Covering a molecule with small reduced density matrices: 6 electrons in 6 orbitals of CoH₂⁺

CoH₂⁺, bent to 120°. It lies in the yz plane. Bond lengths in Å: Co–H2, Co–H3 1.55. We keep 6 electrons in 6 localized ROHF/def2-SVP orbitals of the quintet, and freeze the other 22. Filled in the mean field: 1 = σ(H2–Co–H3). Half filled: 2 = dxy(Co), 3 = d(Co), 4 = dxz(Co), 5 = s(H2) − s(H3). Empty: 6 = σ*(H2–Co–H3).

H = Σ h_pq E_pq + ½ Σ (pq|rs)(E_pq E_rs − δ_qr E_ps), where E_pq = a_p†a_q + b_p†b_q, and a and b annihilate up and down electrons. Our bounds are for this finite model, defined by these rounded integrals, with h_pq = h_qp, (pq|rs) = (qp|rs) = (rs|pq) and all others zero. All energies are in millihartree.
h11 = −2593, h22 = −4016, h33 = −3967, h44 = −3978, h55 = −2528, h66 = −1956, h13 = 273, h16 = 47, h36 = −121
(11|11) = 383, (11|22) = 389, (11|33) = 391, (11|44) = 382, (11|55) = 380, (11|66) = 315, (22|22) = 1000, (22|33) = 910, (22|44) = 921, (22|55) = 412, (22|66) = 352, (33|33) = 965, (33|44) = 902, (33|55) = 415, (33|66) = 351, (44|44) = 999, (44|55) = 403, (44|66) = 352, (55|55) = 391, (55|66) = 321, (66|66) = 300
(12|12) = 6, (13|13) = 18, (14|14) = 4, (15|15) = 144, (16|16) = 52, (23|23) = 36, (24|24) = 39, (25|25) = 8, (26|26) = 4, (34|34) = 39, (35|35) = 6, (36|36) = 9, (45|45) = 5, (46|46) = 5, (56|56) = 60
(11|13) = −9, (11|16) = 47, (11|36) = 16, (22|13) = −84, (22|16) = −40, (22|36) = 48, (33|13) = −88, (33|16) = −36, (33|36) = 50, (44|13) = −77, (44|16) = −41, (44|36) = 42, (55|13) = −15, (55|16) = 52, (55|36) = 20, (66|13) = −10, (66|16) = 23, (66|36) = 8
(12|23) = −7, (12|26) = −4, (12|45) = 1, (13|16) = 10, (13|36) = −9, (14|25) = −1, (14|34) = −2, (14|46) = −3, (15|24) = −4, (15|35) = 8, (15|56) = 74, (16|36) = 5, (23|26) = 2, (23|45) = −5, (24|35) = −1, (24|56) = −4, (25|34) = 5, (34|46) = 3, (35|56) = 7

We want to raise a lower bound on the energy E of the lowest quintet by treating small clusters of orbitals exactly. Which clusters should they be, and how much does it matter that they agree where they overlap? The variational 2-RDM (two-electron reduced density matrix) lower bound, or bootstrap, is a semidefinite program. Its unknowns are the one- and two-body moments (expectation values), and it minimizes ⟨H⟩ under conditions that the true state meets. The moments that it finds, the minimizer, need not be those of any state. They can be taken real, and averaged over spin rotations and the changes of orbitals' signs that leave H unchanged. For an open shell, averaging over rotations makes the program smaller but the bound weaker. We start with the sum rules ⟨N⟩ = 6, ⟨E_pq N⟩ = 6⟨E_pq⟩ and ⟨S²⟩ = 6, and with ⟨O†O⟩ ≥ 0 for every O that removes two electrons (the P condition), adds two (Q) or moves one (G). At each step we try several further conditions, and keep the cheapest that gains at least nine tenths as much as the best.

For orbital 1, say, α1 = a1†a1, β1 = b1†b1, α1′ = 1 − α1, n1 = E11, m1 = 2 − n1, q1 = n1 − 1, S1 is its spin, and z1, s1 and d1 project on zero, single and double occupation. A configuration lists the number of electrons in each orbital. The upper bound comes from a truncated configuration-interaction (CI) trial state, here CI in the configurations 211110, 111111 and 011112, at −12566.699. Its main configurations, with their weights rounded down, are 211110 97.1%, 111111 2.4%, 011112 0.45%. We build several such states with the help of full CI, which is affordable here, and pick one with a small error. Full CI also guides the search, by showing how much is left to gain. Numbers are computed in floating point unless they are called proved. Proved bounds are rounded outwards. Unproved energies and gains can be off by 1 in their last digit, as we round them so that they add up. Working uses the printed numbers, an expectation value given without working uses the unrounded moments, and a 0 may be a small number rounded.

Step 1. P, Q and G give −12571.219, which leaves a gap of 4.520. We show a few of the moments, rounded, in units of 10⁻⁴. We mostly pick ones that differ a lot from the trial state's, or that a test below depends on.
moment | meaning | trial state | minimizer
d6 | σ*(H2–Co–H3) doubly occupied | 45 | 180
s5 | orbital 5 singly occupied | 10000 | 9765
z1 | σ(H2–Co–H3) empty | 45 | 194
m1n6 | holes in σ(H2–Co–H3) times electrons in σ*(H2–Co–H3) | 422 | 743
q5n6 | excess electrons in orbital 5 times electrons in σ*(H2–Co–H3) | 0 | −98
S5·S6 | spin correlation of orbital 5 and σ*(H2–Co–H3) | −136 | −201
E61 | an electron from σ(H2–Co–H3) to σ*(H2–Co–H3) | −328 | −361
Against the trial state, the minimizer changes the terms of H that move no electrons by +8.53. Among the others, it saves most on moving an electron from σ(H2–Co–H3) to σ*(H2–Co–H3) (−4.56), then a pair from σ(H2–Co–H3) to orbital 5 (−3.20), then a pair from σ(H2–Co–H3) to σ*(H2–Co–H3) (−1.76).

Erdahl's T1 condition is ⟨O†O + OO†⟩ ≥ 0 for any sum O of products of three annihilators. The three-body terms cancel. T2 is like T1, but for products of a creator followed by two annihilators. The negative eigenvalues of the whole T1 matrix, over spin orbitals, add up to −3180 in those units, with most weight on products of the orbitals 156 (19%), 135 (9%), 356 (8%) and 256 (8%). Those of T2 add up to −11667, led by 6†56 (6%), 1†15 (6%), 6†16 (5%) and 1†16 (5%).

To find the numbered tests, we scan thousands of simple inequalities at the minimizer, and pick a few that it breaks, favouring short ones with a large estimated gain.

(1) W = S5·S6 − S2·S6 vanishes unless σ*(H2–Co–H3) has an unpaired electron. If only orbital 5 has one too, W ≥ −¾, and if only 2 has, W ≥ −¼. If both have, W is 0 in the quartet and ±½√3 in the doublets. So, rounding down, W ≥ −⅞ s6.
⟨⅞ s6 + S5·S6 − S2·S6⟩ = ⅞(44) + (−201) − 86 = −248.5, which is impossible. The trial state gives 26.8.

(2) X = α5 + α6 − α1′ takes integer values, so X(X − 1) ≥ 0.
⟨½X(X − 1)⟩ = ⟨α1′ − α1′α5 − α1′α6 + α5α6⟩ = 214 − 148 − 186 + 10 = −110, which is impossible. The trial state gives 9.4.

We can ask that a few orbitals have a positive reduced density matrix, with only the electron numbers and spins that the other orbitals can complete. Its higher moments are new unknowns, shared with any other condition on those orbitals.
A condition's cost is its number of Lagrange multipliers: one for an equation or inequality, and r(r + 1)/2 for each spin block with r rows, which makes 2034 for P, Q and G. Its least eigenvalue is that of its matrix at the current minimizer, in the moments' units, with a row for each distinct product of operators. Its gain is the rise in the bound when we add it and solve again. A density matrix has a row for each allowed state. Higher moments are chosen to make the least eigenvalue as large as possible, even where kept conditions share them.
We rank the small sets of orbitals by an estimate of their gain, and try the leading ones and a few others.
condition | cost | least eigenvalue | gain
density matrix of {1,2,5} | 49 | −60 | 1.608
density matrix of {1,5,6} | 49 | −67 | 3.336
density matrix of {2,5,6} | 49 | −69 | 1.586
density matrix of {3,5,6} | 49 | −60 | 2.058
We keep the density matrix of {1,5,6}, and the gap falls to 1.184.

T2′ extends T2 by letting each of its two squares add its own single annihilators, on any of the same orbitals, to O. Braces limit O to some orbitals. Doublet or quartet limits O to that spin. Three-positivity is ⟨O†O⟩ ≥ 0 for every O with terms of degree one and three, with the three-body moments as new unknowns.
How much of that density matrix was needed? Each of these follows from it, and is tried in its place.
condition | cost | least eigenvalue | gain | part of its gain
T1 on {1,5,6} | 37 | −111 | 2.915 | 87%
density matrices of {1,5}, {1,6} and {5,6} | 39 | −93 | 2.304 | 69%
quartet T2 on {1,5,6} | 45 | −154 | 1.740 | 52%
T2′ on {1,5,6} | 606 | −167 | 2.887 | 87%
T1 on {1,5,6} plus T2′ on {1,5,6} | 643 | – | 3.075 | 92%
three-positivity on {1,5,6} | 1094 | −158 | 3.130 | 94%

Step 2.
moment | meaning | trial state | minimizer
S1·S3 | spin correlation of σ(H2–Co–H3) and d(Co) | 60 | −34
S1·S4 | spin correlation of σ(H2–Co–H3) and dxz(Co) | 59 | 88
S3·S6 | spin correlation of d(Co) and σ*(H2–Co–H3) | 54 | 6
E61 | an electron from σ(H2–Co–H3) to σ*(H2–Co–H3) | −328 | −333
E63² | a pair from d(Co) to σ*(H2–Co–H3) | 0 | −23

(3) An orbital that is empty or doubly occupied acts as a spin ½ (Anderson's pseudospin), which adding a pair flips. W = ¼[(n3 − 1)(n6 − 1) − (E36² + E63²)] is a product of the pseudospins of d(Co) and σ*(H2–Co–H3). It is ¼ or −¾ if neither is singly occupied, and otherwise 0. So W ≤ ¼(1 − s3).
⟨¼(1 − s3) − W⟩ = ⟨¼ + ¼ q3 − ¼ s3 − ¼ q3n6 + ½ E63²⟩ = 2500 + ¼(7) − ¼(9972) − ¼(34) + ½(−23) = −11.25, which is impossible. The trial state gives 0.

(4) The spin of dxz(Co) can couple to σ(H2–Co–H3) only while that holds one electron, and S1·S4 is −¾ in a singlet and ¼ in a triplet. So S1·S4 ≤ ¼ s1.
⟨¼ s1 − S1·S4⟩ = ¼(250) − 88 = −25.5, which is impossible. The trial state gives 0.9.

An independent density matrix keeps its higher moments to itself, which matters only if it has two or more orbitals in common with another.
condition | cost | least eigenvalue | gain if independent | gain
density matrix of {1,4} | 13 | −35 | – | 0.030
density matrix of {3,6} | 13 | −39 | – | 0.062
density matrix of {1,2,5} | 49 | −32 | 0.064 | 0.064
density matrix of {1,3,6} | 49 | −22 | 0.229 | 0.243
density matrix of {2,5,6} | 49 | −40 | 0.066 | 0.066
density matrix of {3,4,6} | 49 | −23 | – | 0.159
density matrix of {3,5,6} | 49 | −39 | 0.117 | 0.117
We keep the density matrix of {1,3,6}, and the gap falls to 0.941.

Step 3.
moment | meaning | trial state | minimizer
S2·S5 | spin correlation of dxy(Co) and orbital 5 | 2388 | 2498
S3·S5 | spin correlation of d(Co) and orbital 5 | 2366 | 2105
S4·S5 | spin correlation of dxz(Co) and orbital 5 | 2389 | 2489
E61 | an electron from σ(H2–Co–H3) to σ*(H2–Co–H3) | −328 | −345
E61² | a pair from σ(H2–Co–H3) to σ*(H2–Co–H3) | −1323 | −1457

The negative eigenvalues of T1 add up to −1344, led by 235 (19%), 345 (18%), 125 (11%) and 256 (10%). Those of T2 add up to −5064, led by 3†25 (5%), 5†23 (5%), 2†35 (5%) and 5†34 (5%).

(5) This tests the spins and occupations of dxy(Co), d(Co) and orbital 5 with the T1 operators u = b2a3a5, v = a2a3b5 and w = a2b3a5, writing (u,v) for ⟨u†v + vu†⟩.
(u,u) = ⟨β2α3α5 + β2′α3′α5′⟩ = ⟨1 − β2 − α3 − α5 + β2α3 + β2α5 + α3α5⟩ = 1535
(v,v) = ⟨α2α3β5 + α2′α3′β5′⟩ = ⟨1 − α2 − α3 − β5 + α2α3 + α2β5 + α3β5⟩ = 1797
(w,w) = ⟨α2β3α5 + α2′β3′α5′⟩ = ⟨1 − α2 − β3 − α5 + α2β3 + α2α5 + β3α5⟩ = 1798
(u,v) = ⟨−a2†b5†b2a5⟩ = 1665
(u,w) = ⟨−a2†b3†b2a3⟩ = 1665
(v,w) = ⟨−a3†b5†b3a5⟩ = 1403
For O = 2u − v − w, (O,O) = 4(1535) + 1797 + 1798 − 4(1665) − 4(1665) + 2(1403) = −779, which is impossible. The trial state gives 186.

condition | cost | least eigenvalue | gain if independent | gain
density matrix of {1,4,6} | 49 | −18 | 0.026 | 0.026
density matrix of {2,3,5} | 49 | −65 | – | 0.149
density matrix of {2,5,6} | 49 | −38 | 0.051 | 0.051
density matrix of {3,4,5} | 49 | −62 | – | 0.096
density matrix of {3,4,6} | 49 | −10 | 0.030 | 0.030
density matrix of {3,5,6} | 49 | −45 | 0.201 | 0.201
The last addition has raised the gain of the density matrix of {3,5,6} from 0.117 to 0.201. We keep the density matrix of {3,5,6}, and the gap falls to 0.740.

Step 4.
moment | meaning | trial state | minimizer
q4 | excess electrons in dxz(Co) | 0 | 1
m1q4 | holes in σ(H2–Co–H3) times excess electrons in dxz(Co) | 0 | −17
S2·S5 | spin correlation of dxy(Co) and orbital 5 | 2388 | 2486
S2·S6 | spin correlation of dxy(Co) and σ*(H2–Co–H3) | 49 | 5
E61 | an electron from σ(H2–Co–H3) to σ*(H2–Co–H3) | −328 | −346
Against the trial state, the minimizer changes the terms of H that move no electrons by +1.89. Among the others, it saves most on moving an electron from σ(H2–Co–H3) to σ*(H2–Co–H3) (−1.07), then an electron from σ(H2–Co–H3) to d(Co) (−0.51), then a pair from σ(H2–Co–H3) to σ*(H2–Co–H3) (−0.48).

(6) W = ¼[(n1 − 1)(n4 − 1) − (E14² + E41²)] is a product of the pseudospins of σ(H2–Co–H3) and dxz(Co). It is ¼ or −¾ if neither is singly occupied, and otherwise 0. So W ≤ ¼(1 − s4).
⟨¼(1 − s4) − W⟩ = ⟨¼ − ¼ q4 − ¼ s4 + ¼ m1q4 + ½ E41²⟩ = 2500 − ¼(1) − ¼(9998) + ¼(−17) + ½(1) = −3.5, which is impossible. The trial state gives 0.

condition | cost | least eigenvalue | gain if independent | gain
density matrix of {1,4} | 13 | −9.6 | – | 0.006
density matrix of {1,2,4} | 49 | −4.8 | – | 0.009
density matrix of {1,3,5} | 49 | −6.7 | 0.114 | 0.114
density matrix of {2,3,5} | 49 | −16 | 0.015 | 0.015
density matrix of {3,4,5} | 49 | −3.2 | 0.003 | 0.003
density matrix of {3,4,6} | 49 | −6.8 | 0.027 | 0.027
The last addition has cut the gain of the density matrix of {2,3,5} from 0.149 to 0.015. We keep the density matrix of {1,3,5}, and the gap falls to 0.626.

In one more step we solve with 6 conditions, but the one that we would keep narrows the gap by only 5%. We stop without it.

These four additions cost 196. Leaving out each addition in turn would lose 0.685, 0.212, 0.148 and 0.114. For comparison, P, Q and G would leave 0.502 with the density matrices of all triples at a cost of 980, or 0.534 with all of T1 at a cost of 2695, or 0.235 with all of T2′ at a cost of 30201.

For the member of the multiplet with Sz = S, which S₊ annihilates, instead of the average over rotations, P, Q and G alone would cost 5772 and leave an energy gap of 0.213.

For the conditions that we kept, the Lagrange multipliers write H as a constant plus terms with nonnegative expectation values (a sum-of-squares certificate, too long to print). Rounding them and the trial state, checking in exact arithmetic and rounding the result outwards proves −12567.325 ≤ E ≤ −12566.699.
Evaluating the certificate in the trial state shows where the remaining gap is, rounded so as to add up: 0.019 in P, 0.008 in Q, 0.497 in G, 0.003 in the density matrix of {1,5,6}, 0.038 in the density matrix of {1,3,6}, 0.045 in the density matrix of {3,5,6} and 0.016 in the density matrix of {1,3,5}. Full CI gives −12566.912, so 0.213 of the gap is the trial state's own error.